Ising model on the square lattice, with J₁, J₂, J₃, J₄ and h

The infinite square lattice consists of the integer points (x, y), with metric R² = x² + y². Each site has a spin σ = ±1, and H = Σ J σᵢσⱼ − Σ h σᵢ, counting each pair once, with couplings labelled by symmetry class.

class | R² | example | pairs per site
1 | 1 | (0,0) to (1,0) | 2
2 | 2 | (0,0) to (1,1) | 2
3 | 4 | (0,0) to (2,0) | 2
4 | 5 | (0,0) to (2,1) | 4

Bound the ground-state energy per site, E₀, for (J₁, J₂, J₃, J₄, h) = (3, 1, −1, −1, 7), (8, 6, 8, 3, 29), (3, 1, 1, 1, 13) and (10, 8, 7, 4, 55).

With spatial averages M = ⟨σ⟩ and C = ⟨σᵢσⱼ⟩, the energy per site is E = 2J₁C₁ + 2J₂C₂ + 2J₃C₃ + 4J₄C₄ − hM. An inequality that holds in every state of a small cluster can be averaged over all the cluster's symmetry images. That makes it a linear constraint on these moments in any configuration, periodic or not. Below, a, b, c, … are the values on a cluster's sites, in order, and brackets give the classes of their pairs. Each step adds a constraint that the last optimum violates, and minimizes E again. The steps were picked from a wider search, with the final certificate known.

For (3, 1, −1, −1, 7), E = −7M + 6C₁ + 2C₂ − 2C₃ − 4C₄. Term by term, E ≥ −21 at the moments (M, C₁, C₂, C₃, C₄) = (1, −1, −1, 1, 1).
On the pair a (0,0), b (1,0) [in class 1], L₁ = ⟨(1−a)(1−b)⟩ = 1 − 2M + C₁ ≥ 0. It was −2 at the last optimum; now linear programming gives E ≥ −14 at (0, −1, −1, 1, 1).
On the triangle a (0,0), b (2,1), c (1,2) [bc in class 2; ab, ac in 4], ⟨(b+c−a)²⟩ = 3 + 2C₂ − 4C₄ ≥ 1, as the sum is odd, so L₂ = 1 + C₂ − 2C₄ ≥ 0. It was −2; now E ≥ −10 at (0, −1, −1, 1, 0).
On (0,0), (2,0), (0,1) [ac in 1; ab in 3; bc in 4], (a−b+c)² ≥ 1 gives L₃ = 1 + C₁ − C₃ − C₄ ≥ 0. It was −1; now E ≥ −8 at (0, −1, −1, 0, 0).
On (0,0), (1,0), (0,1) [ab, ac in 1; bc in 2], (a+b+c)² ≥ 1 gives L₄ = 1 + 2C₁ + C₂ ≥ 0. It was −2; now E ≥ −15/2 at (1/2, 0, −1, 1, 0).
On (0,0), (1,1) [in class 2], L₅ = ⟨(1−a)(1−b)⟩ = 1 − 2M + C₂ ≥ 0. It was −1; now E ≥ −7 at (1/3, −1/3, −1/3, 1/3, 1/3).
On the square a (0,0), b (1,0), c (0,1), d (1,1) [ab, ac, bd, cd in 1; ad, bc in 2], ⟨(a+b+c+d−1)²⟩ = 5 − 8M + 8C₁ + 4C₂ ≥ 1, so L₆ = 1 − 2M + 2C₁ + C₂ ≥ 0. It was −2/3; now E ≥ −13/2 at (1/2, 0, 0, 1/2, 1/2).
The certificate is E + 13/2 = (5/2)L₁ + L₂ + 2L₃ + (1/4)L₅ + (3/4)L₆, in which no term is negative. From above, a search of periodic cells suggests σ = −1 only where 2x + y ≡ 0 mod 4 (4-site cell). Per cell 4 of 8, 4 of 8, 2 of 8 and 4 of 16 pairs are antiparallel, which matches the optimum, so E₀ = −13/2.
Relative to the ordering energy (a uniformly random configuration’s energy minus this one’s), 13/2, the gap went 223%, 115%, 54%, 23%, 15%, 7.7%, 0, and dropping one constraint reopens it to 38% (L₁), 15% (L₂), 54% (L₃), 2.6% (L₅) or 7.7% (L₆). For general couplings the multipliers are (2J₃ + h − 4J₂ − 4J₄)/2 on L₁, J₃ − 2J₄ on L₂, −2J₃ on L₃, (4J₂ + 4J₄ + h − 4J₁ − 6J₃)/4 on L₅ and (4J₁ + 4J₂ + 2J₃ + 4J₄ − h)/4 on L₆. Varying h alone, the proof holds for 6 ≤ h ≤ 10. Above 10 the structure is beaten by σ = +1 everywhere, with moments (1, 1, 1, 1, 1).

For (8, 6, 8, 3, 29), E = −29M + 16C₁ + 12C₂ + 16C₃ + 12C₄. With L₁ to L₆, E ≥ −85/2 at (1/2, 0, 0, −1, −1).
On (0,0), (2,0) [in class 3], L₇ = ⟨(1−a)(1−b)⟩ = 1 − 2M + C₃ ≥ 0. It was −1; now E ≥ −40 at (0, 0, −1, −1, −1).
On a (−1,0), b (0,0), c (1,0), d (0,2) [ab, bc in 1; ac, bd in 3; ad, cd in 4], ⟨(a+b+c+d−1)²⟩ = 5 − 8M + 4C₁ + 4C₃ + 4C₄ ≥ 1, so L₈ = 1 − 2M + C₁ + C₃ + C₄ ≥ 0. It was −1; now E ≥ −28 at (0, 0, −1, −1, 0).
On a (0,0), b (1,0), c (2,0), d (0,1), e (2,1), f (1,2) [ab, ad, bc, ce in 1; bd, be, df, ef in 2; ac, bf, de in 3; ae, af, cd, cf in 4], ⟨(a+b+c+d+e+f−1)²⟩ = 7 − 12M + 8C₁ + 8C₂ + 6C₃ + 8C₄ ≥ 1, so L₉ = 3 − 6M + 4C₁ + 4C₂ + 3C₃ + 4C₄ ≥ 0. It was −4; now E ≥ −18 at (0, −1/2, 0, −1, 1/2).
On (0,0), (2,0), (1,2) [ab in 3; ac, bc in 4], (a+b−c)² ≥ 1 gives L₁₀ = 1 + C₃ − 2C₄ ≥ 0. It was −1; now E ≥ −65/4 at (1/4, −1/4, 0, −1/2, 1/4).
On a (0,0), b (1,0), c (2,0), d (0,1), e (1,1), f (2,1) [ab, ad, bc, be, cf, de, ef in 1; ae, bd, bf, ce in 2; ac, df in 3; af, cd in 4], ⟨(a+b+c+d+e+f−1)²⟩ = 7 − 12M + 14C₁ + 8C₂ + 4C₃ + 4C₄ ≥ 1, so L₁₁ = 3 − 6M + 7C₁ + 4C₂ + 2C₃ + 2C₄ ≥ 0. It was −3/4; now E ≥ −113/7 at (1/7, −1/7, 0, −5/7, 1/7).
The certificate is E + 113/7 = (27/14)L₇ + (25/7)L₈ + (20/7)L₉ + (23/14)L₁₀ + (1/7)L₁₁. Take σ = −1 only where 6x − y ≡ 0, 1, 4, 5, 8, 11 mod 14 (14-site cell). Per cell 16 of 28, 14 of 28, 24 of 28 and 24 of 56 pairs are antiparallel, which matches the optimum, so E₀ = −113/7.
Relative to the ordering energy, 113/7, the gap went 163%, 148%, 73%, 12%, 0.66%, 0, and dropping one constraint reopens it to 6.5% (L₇), 14% (L₈), 59% (L₉), 4.1% (L₁₀) or 0.66% (L₁₁). As C₃ = −5/7 − (6/7)L₇ + (6/7)L₈ + (2/7)L₉ + (5/7)L₁₀ − (2/7)L₁₁, any configuration within ε of E₀ has −5/7 − 2ε ≤ C₃ ≤ −5/7 + (10/23)ε.

For (3, 1, 1, 1, 13), E = −13M + 6C₁ + 2C₂ + 2C₃ + 4C₄. With L₁ to L₁₁, E ≥ −41/5 at (3/5, 1/5, 1/5, 1, −1).
On (0,0), (2,1) [in class 4], L₁₂ = ⟨(1−a)(1−b)⟩ = 1 − 2M + C₄ ≥ 0. It was −6/5; now E ≥ −13/2 at (1/2, 0, 0, 0, 0).
On a (0,0), b (1,0), c (2,0), d (0,1), e (1,1), f (2,1), g (1,2) [ab, ad, bc, be, cf, de, ef, eg in 1; ae, bd, bf, ce, dg, fg in 2; ac, bg, df in 3; af, ag, cd, cg in 4], ⟨(a+b+c+d+e+f+g−2)²⟩ = 11 − 28M + 16C₁ + 12C₂ + 6C₃ + 8C₄ ≥ 1, so L₁₃ = 5 − 14M + 8C₁ + 6C₂ + 3C₃ + 4C₄ ≥ 0. It was −2; now E ≥ −25/4 at (1/4, −1/2, 1/2, 1/2, −1/2).
The certificate is E + 25/4 = (7/8)L₁ + (5/4)L₆ + (13/8)L₈ + (15/8)L₁₂ + (1/8)L₁₃. Take σ = −1 only at (0,0), (1,1), (1,3), with periods (2,2), (2,−2) (8-site 2√2×2√2 cell). Per cell 12 of 16, 4 of 16, 4 of 16 and 24 of 32 pairs are antiparallel, which matches the optimum, so E₀ = −25/4.
Relative to the ordering energy, 25/4, the gap went 31%, 4.0%, 0, and dropping one constraint reopens it to 6.7% (L₁), 16% (L₈), 26% (L₁₂) or 4.0% (L₁₃). Dropping just L₆ costs nothing. The simpler choice of σ = −1 only where x + y ≡ 0 mod 2 (2-site √2×√2 cell) has moments (0, −1, 1, 1, −1), so the certificate's nonzero term is L₁₃ = 2, and it lies (1/8)·2 = 1/4 above the lower bound.

For (10, 8, 7, 4, 55), E = −55M + 20C₁ + 16C₂ + 14C₃ + 16C₄. With L₁ to L₁₃, E ≥ −116/5 at (2/5, 2/5, −1/5, −1/5, −1/5).
On the square a (0,−1), b (−1,0), c (1,0), d (0,1) [ab, ac, bd, cd in 2; ad, bc in 3], ⟨(a+b+c+d−1)²⟩ = 5 − 8M + 8C₂ + 4C₃ ≥ 1, so L₁₄ = 1 − 2M + 2C₂ + C₃ ≥ 0. It was −2/5; now E ≥ −185/8 at (3/8, 1/4, 0, −1/4, −1/4).
On a cluster of 14 sites, optimized weights (not listed), checked on all 2¹⁴ states, give L₁₅ = 24 − 64M + 23C₁ + 18C₂ + 16C₃ + 19C₄ ≥ 0. It was −3; now E ≥ −83/4 at (1/4, 0, 0, −1/2, 0).
The certificate is E + 83/4 = (41/96)L₇ + (1/32)L₉ + (5/24)L₁₃ + (3/16)L₁₄ + (19/24)L₁₅. Take σ = −1 only at (0,0), (1,1), (1,2), with periods (2,2), (2,−2) (8-site 2√2×2√2 cell). Per cell 8 of 16, 8 of 16, 12 of 16 and 16 of 32 pairs are antiparallel, which matches the optimum, so E₀ = −83/4.
Relative to the ordering energy, 83/4, the gap went 12%, 11%, 0, and dropping one constraint reopens it to 0.27% (L₇), 0.46% (L₁₃), 0.72% (L₁₄) or 11% (L₁₅). Dropping just L₉ costs nothing. As C₂ = −(1/2)L₇ + (1/2)L₁₄, any configuration within ε of E₀ has −(48/41)ε ≤ C₂ ≤ (8/3)ε.

The searches whose results were kept took 1 s.